Delsarte–Yudin bounds for 220 particles on the sphere S⁵ with the Coulomb repulsion 1/r

N = 220 classical particles lie on the unit sphere in ℝ⁶, and r is the chord between two. The energy E sums 1/r over all 24090 pairs, and E₀ is its minimum.

Bounds are rounded outwards (lower ones down, upper ones up). Gaps come from the printed bounds, and shares of the gap are rounded so that they add up.

With t = x·y = 1 − r²/2, a pair has f(t) = 1/(2 − 2t)^(1/2). The zonal polynomials of S⁵ are P₁ = t, P₂ = (6t² − 1)/5, P₃ = (8t³ − 3t)/5, P₄ = (80t⁴ − 48t² + 3)/35, P₅ = (24t⁵ − 20t³ + 3t)/7, P₆ = (112t⁶ − 120t⁴ + 30t² − 1)/21, … By the addition theorem, each structure factor S_k = 1 + (1/110) Σ_pairs P_k(t) is a sum of squares. For h = Σ c_k P_k,
E = 24200 c₀ − 110 h(1) + Σ_pairs (f − h) + 110 Σ_(k≥1) c_k S_k,
so E₀ ≥ 24200 c₀ − 110 h(1) if h ≤ f and c₁, c₂, … ≥ 0.

Where should h touch f? The uniform moments are ⟨t^j⟩ = 0, 1/6, 0, 1/16, 0, 1/32, 0, 7/384, 0, … If S₁ to S_m vanished, a particle's 219 partners would have Σ t^j = 220⟨t^j⟩ − 1 = −1, 107/3, −1, 51/4, −1, 47/8, −1, 289/96, −1, … up to j = m. Rule m, the Gauss or Radau quadrature for these sums, puts w partners at each root t of a polynomial. As f's derivatives are nonnegative, its Hermite interpolant there is an h ≤ f. Each has c_k ≥ 0, and proves E₀ ≥ 110 Σ w f. The last column is the rule's own 1 + Σ w P_(m+1)(t), which no real configuration can make negative. All entries are calculated from the unrounded t and w.
m | polynomial | t (w) | f(t) | lower bound | S_(m+1)
1 | 219t + 1 | −0.005 (219) | 0.7055 | 16995 | −43
2 | (t + 1)(327t − 52) | −1 (30.91), 0.159 (188.09) | 0.5000, 0.7711 | 17653 | −47
3 | 639t² + 15t − 104 | −0.415 (107.55), 0.392 (111.45) | 0.5944, 0.9067 | 18147 | −16
4 | (t + 1)(416t² − 89t − 52) | −1 (7.81), −0.262 (126.95), 0.476 (84.23) | 0.5000, 0.6293, 0.9772 | 18272 | −17
5 | 1544t³ + 120t² − 549t − 15 | −0.623 (46.01), −0.027 (119.01), 0.573 (53.98) | 0.5550, 0.6977, 1.082 | 18365.5 | −6.8
6 | (t + 1)(3560t³ − 648t² − 1068t + 81) | −1 (2.57), −0.504 (64.91), 0.074 (108.63), 0.612 (42.88) | 0.5000, 0.5767, 0.7348, 1.135 | 18391.9 | −6.2
7 | 2860t⁴ + 700t³ − 1506t² − 210t + 81 | −0.749 (19.04), −0.322 (77.01), 0.182 (89.1), 0.644 (33.85) | 0.5346, 0.6151, 0.7820, 1.185 | 18406.69 | −1.5
8 | (t + 1)(3240t⁴ + 320t³ − 1620t² − 96t + 81) | −1 (0.71), −0.687 (25.81), −0.270 (77.08), 0.208 (83.22), 0.650 (32.19) | 0.5000, 0.5444, 0.6276, 0.7945, 1.195 | 18408.54 | 1.8
At m = 9, 456t⁵ + 840t⁴ − 100t³ − 420t² − 27t + 21 has a root outside (−1, 1). Rule 8 has S₁₀ = 6.5, S₁₁ = −1.5, S₁₂ = −1.7, S₁₃ = 1.2, S₁₄ = 2.4.

For an explicit h of degree 5, round the nodes to −0.6, −0.6, 0, 0, 0.6, 0.6 (doubled where h is tangent). Calculated unrounded and shown to 5 decimals, f's divided differences are
order 0: 0.55902, 0.55902, 0.70711, 0.70711, 1.11803, 1.11803
order 1: 0.17469, 0.24682, 0.35355, 0.68488, 1.39754
order 2: 0.12021, 0.1779, 0.55221, 1.18777
order 3: 0.09615, 0.31193, 1.05927
order 4: 0.17982, 0.62279
order 5: 0.36914
h = 0.55902 + 0.17469(t + 0.6) + 0.12021(t + 0.6)² + 0.09615(t + 0.6)²t + 0.17982(t + 0.6)²t² + 0.36914(t + 0.6)²t²(t − 0.6)
= 0.70711 + 0.35355t + 0.22058t² + 0.17904t³ + 0.4013t⁴ + 0.36914t⁵
= 0.76895 + 0.48991 P₁ + 0.38447 P₂ + 0.30416 P₃ + 0.17557 P₄ + 0.10767 P₅.
Here f − h = (t + 0.6)²t²(t − 0.6)² f⁽⁶⁾(ξ)/720 ≥ 0, h(1) = 2.23073 and E₀ ≥ 18363.

Rule 8 violates S₁₁ ≥ 0. Linear programs go further, with h ≤ f proved in interval arithmetic.
degree | k > 8 held at S_k ≈ 0 | nearest shells t (w) with w ≥ 0.01, uncertified | lower bound | next S_k ≤ −0.002 (k ≤ 26) | seconds
11 | 11 | −0.259 (75.97), 0.211 (82.24), 0.65 (32.03) | 18408.66 | S₁₂ = −2.9 | 0.07
12 | 11, 12 | −0.159 (55.17), 0.229 (75.39), 0.653 (31.32) | 18409.12 | S₁₃ = −1.1 | 0.06
13 | 11, 12, 13 | −0.09 (45.91), 0.241 (70.31), 0.654 (30.98) | 18409.30 | S₁₇ = −0.20 | 0.06
17 | 11, 12, 13, 17 | −0.082 (44.41), 0.242 (69.84), 0.654 (30.96) | 18409.31 | – | 0.09

The best of 143 numerical descents has, numerically, 220 inequivalent sites, with t from −0.963 to 0.755. Its verified energy gives 18409.31 ≤ E₀ ≤ 18413.21. Random positions average 18695.5, so the correlation energy (the amount that the upper bound saves) is 282.3. Relative to the correlation energy, the gap is 502% at degree 1, 269% at 2, 94% at 3, 50% at 4, 17% at 5, 7.5% at 6, 2.3% at 7, 1.7% at 8, 1.6% at 11, 1.4% at 12, 1.4% at 13 and 1.4% at 17.

Of the remaining gap of 3.90, Σ (f − h) supplies 48.0% (all shares are uncertified, and from unrounded values). Here the trial's pairs are assigned to the relaxed optimum's nearest shell in t:
r | partners, relaxed | partners, trial | share of gap
0.832 | 31.0 | 32.36 | 40.4%
1.231 | 69.8 | 68.33 | 6.8%
1.471 | 44.4 | 44.92 | 0.4%
1.650 | 48.6 | 37.16 | under 0.1%
1.721 | 6.50 | 20.37 | under 0.1%
1.858 | 17.6 | 13.65 | 0.2%
1.964 | 1.05 | 2.2 | 0.2%
The S_k supply 52.0%, with 7.1% from those that the next table leaves out. Forbidding P_k at degree 17 adds the last column to the relative gap. A 0 means zero within the solvers' tolerance.
k | c_k | relaxed S_k | trial S_k | share of gap | loss
1 | 0.500 | 0 | 7.8×10⁻⁸ | under 0.1% | 1500%
2 | 0.420 | 0 | 3.0×10⁻⁵ | 0.1% | 422%
6 | 0.104 | 0 | 0.012 | 3.5% | 13%
7 | 0.0463 | 0 | 0.077 | 10.1% | 4.6%
8 | 0.0124 | 0 | 0.62 | 21.9% | 0.15%
9 | 0 | 3.0 | 2.9 | 0% | 0
10 | 0 | 3.6 | 2.0 | 0% | 0
11 | 0.00313 | 0 | 0.50 | 4.4% | 0.090%
12 | 0.00357 | 0 | 0.49 | 4.9% | 0.23%

No slack term can exceed the gap, so a ground state has every r ≥ 0.15 (by interval bounds on the last f − h; the trial's least is 0.700) and S₁ ≤ 3.90/(110c₁) ≤ 0.071, or |Σx| ≤ 4.0.